Quantum bond vibrations in o-xylylene, C₈H₈

In a Su–Schrieffer–Heeger model without Coulomb terms, 8 π electrons in all, each of spin ½, move on 8 carbon atoms, bonded along 1–2–3–4, 2–8–7–6–5–3. The one-electron matrix h has −t on each of the 8 bonds, and each t is the coordinate of its own untruncated oscillator, with the potential (t − 1)²/κ and the quantum ω. In units of an unstrained bond's hopping, κ = 0.6 and ω = 0.05. Enclose the ground energy E, counted from the free oscillators' zero-point energy.

Bounds are rounded outwards (lower ones down, upper ones up), and both terms of a bond's energy are rounded so as to lower it. The tables' gaps come from the printed numbers.

At t = 1, det(x + h) = (x⁴ + 2x³ − 2x² − 3x + 1)(x⁴ − 2x³ − 2x² + 3x + 1). The occupied Hückel levels are −2.194, −1.295, −1.194, −0.295, which before rounding give −9.954. A Lewis structure that doubles 1–2, 3–4, 5–6, 7–8, at t = 1.6, gives E ≤ −4·2.6 = −10.4.

At any geometry the electrons' energy is at least −tr|X|, with X = h − μ, and tr|X| ≤ tr(A + XA⁻¹X)/2 for every matrix A > 0. That is quadratic in the t's, so H lies above a set of softened harmonic oscillators. For μ = 0 and a diagonal A, each atom adds −A/2. A bond gains −ct², with c the mean of 1/A on its two atoms, and its ground energy is −c/(1 − κc) + (ω/2)(√(1 − κc) − 1).
A = 2, as in McClelland's bound, gives E ≥ −8·1 − 8(0.7143 + 0.0041) = −13.7472. Better, take A = 1.5 on the two atoms with one bond, 2 on the four atoms with two bonds and 2.4 on the two atoms with three bonds:
two bonds of type 1–3: c = 13/24, 1 − κc = 27/40, energy −0.8025 − 0.0045
three bonds of type 2–2: c = 1/2, 1 − κc = 7/10, energy −0.7143 − 0.0041
two bonds of type 2–3: c = 11/24, 1 − κc = 29/40, energy −0.6322 − 0.0038
one bond of type 3–3: c = 5/12, 1 − κc = 3/4, energy −0.5556 − 0.0034
So E ≥ −(2·1.5 + 4·2 + 2·2.4)/2 − 2·0.807 − 3·0.7184 − 2·0.636 − 1·0.559 = −13.5002.

From above, relaxing the bonds to t = 1 + κp, with p the bond order, moves the levels to −2.94, −1.81, −1.72, −0.56, at an elastic cost of 2.073. From the unrounded levels, that determinant gives E ≤ −11.978, and mixing in states with one phonon and one electron–hole pair gives E ≤ −11.988 (30 ms). The unrounded levels' HOMO–LUMO gap goes from 0.590 to 1.115. The tables give upper minus lower bound relative to the upper bound's gain over Hückel, here 2.034. The choice A = |X|, with μ at the Fermi level, makes the inequality exact at one geometry. At the relaxed one its diagonal is 1.27, 2.18, 2.18, 1.27, 1.76, 1.83, 1.83, 1.76. The first two rows are worked above, and each later bound is a separate certificate with a full matrix A.
A | E ≥ | gap
a number | −13.7472 | 86%
by number of bonds | −13.5002 | 74%
|X| with every t ≈ 1.37 | −12.570 | 29%
|X| at the relaxed geometry | −12.031 | 2.1%
optimized (7 ms) | −12.031 | 2.1%

At the relaxed geometry the comparison potential touches the true one and is convex, so for classical nuclei that geometry is the global minimum (to 10⁻⁶ in energy). The optimized A leaves frequencies of 0.58, 0.62, 0.66, 0.73, 0.80, 0.84, 0.84, 0.86 times ω. Against the determinant it loses 0.053, 0.70% of that in the potential's minimum and 99.30% in zero-point energy, while the phonon admixture gains 0.010. Uncertified:
bonds | Hückel p | relaxed t | mean t in the lower bound
1–2, 3–4 | 0.77 | 1.50 | 1.50
2–3 | 0.39 | 1.20 | 1.20
2–8, 3–5 | 0.48 | 1.24 | 1.25
5–6, 7–8 | 0.77 | 1.50 | 1.49
6–7 | 0.54 | 1.27 | 1.28

one change | range of relaxed t | E ≥, relaxed A | E ≥, optimized A | E ≤ | gap
ω = 0.03 | as above | −12.010 | −12.010 | −11.984 | 1.3%
ω = 0.3 | as above | −12.293 | −12.281 | −12.034 | 12%
ω = 0.5 | as above | −12.502 | −12.471 | −12.066 | 19%
ω = 1 | as above | −13.026 | −12.917 | −12.130 | 36%
κ = 0.1 | 1.04 to 1.08 | −10.2959 | −10.2959 | −10.2870 | 2.7%
κ = 0.2 | 1.07 to 1.16 | −10.640 | −10.640 | −10.622 | 2.7%
κ = 0.3 | 1.11 to 1.24 | −10.985 | −10.985 | −10.960 | 2.5%
κ = 1.2 | 1.35 to 2.07 | −14.177 | −14.177 | −14.111 | 1.6%
κ = 1.5 | 1.41 to 2.36 | −15.275 | −15.275 | −15.201 | 1.4%